Slowest relaxation of a stirred mixture of 4 species

N particles react by
2A ⇌ 2D, k = 1 forward, 1 back
A + C ⇌ C + D, k = 1 forward, 1 back
A + C ⇌ 2D, k = 1 forward, 3 back
A + D ⇌ B + C, k = 6 forward, 1 back
2B ⇌ 2C, k = 9 forward, 4 back
at rates k·nn′/N, or k·n(n − 1)/N for like reactants. Bound the master equation's least nonzero decay rate Δ, over all compositions, as N → ∞.

All bounds are rounded outwards (lower ones down, upper ones up). The percentage width comes from the printed bounds.

Write dp/dt = −Hp/N. Detailed balance holds at A:B:C:D = 1:2:3:1, so H is similar to a sum of positive terms hᵢⱼ, one for each pair of particles. Two particles: H = [[2,0,0,−2], [0,2,−1,−6], [0,−1,1,0], [−2,−1,0,8]] on AA,AC,CD,DD; H = [[6,−1], [−6,1]] on AD,BC; H = [[18,−8], [−18,8]] on BB,CC; and H = 0 on any other pair. So a pair term has norm 26.

Upper bounds. The fractions obey a′ = −2a² − 2ac − 6ad + bc + cd + 5d², b′ = 6ad − 18b² − bc + 8c², c′ = −ac + 6ad + 18b² − bc − 8c² + 3d², d′ = 2a² + 3ac − 6ad + bc − cd − 8d². Near an equilibrium, linear observables are eigenfunctions up to an error of order 1/√N, so each nonzero eigenvalue x of the linearized dynamics is at least Δ. Its matrix is minus the Jacobian. For example, by composition A:B:C:D,
1:2:3:1 has [[16,−3,−1,−7], [−6,75,−46,−6], [−3,−69,51,−12], [−7,−3,−4,25]]/7, x(49x³ − 1169x² + 6081x − 8445) = 0, so Δ ≤ 2.332.

Lower bounds. H² sums products of pair terms that coincide (≥ 0), share one particle (T) or are disjoint (R ≥ 0). If T + tR ≥ κH for n particles and some fixed t, averaging over the n-subsets of N particles gives T + tR(n − 3)/(N − 3) ≥ κH(N − 2)/(n − 2). For large N the left side is at most H², so Δ ≥ κ/(n − 2). For n = 3, κ is the least generalized eigenvalue away from the zero mode. On the classes of connected states on which H acts:
the 17 states connected to AAA: κ = −5.535
ABD,BBC,CCC: H = [[6,−2,0], [−6,20,−24], [0,−18,24]], T = [[6,−38,48], [−114,362,−432], [108,−324,384]], κ² − 17κ − 20 = 0, κ = (17 − 3√41)/2
That proves nothing.

Lower bounds on Δ as n grows. Knabe's version uses only the n-particle gap ε and the pair term's norm, and the other columns are κ/(n − 2):
n | largest matrix | gap ε of H ≥ | Knabe (ε − 26)/(n − 2) | t = 0 | t = 1 | t = 100 | seconds
3 | 17 | 0.1903 | none | fails (≈ −5.5) | fails (≈ −5.5) | fails (≈ −5.5) | 0.01
4 | 35 | 0.4148 | none | fails (≈ −4.1) | fails (≈ −2.8) | fails (≈ −1.8) | 0.02
5 | 56 | 0.883 | none | fails (≈ −2.0) | fails (≈ −1.4) | 1.23 | 0.03
7 | 120 | 2.219 | none | fails (≈ −1.1) | fails (≈ −0.43) | 2.305 | 0.05
10 | 286 | 5.149 | none | fails (≈ −0.59) | 0.150 | 2.318 | 0.3

So 2.318 ≤ Δ ≤ 2.332, a width of 0.60% of the upper bound. A worst state (uncertified) at n = 10, t = 100 has mean composition 20:27:40:13%, against 14:29:43:14% for the best equilibrium above.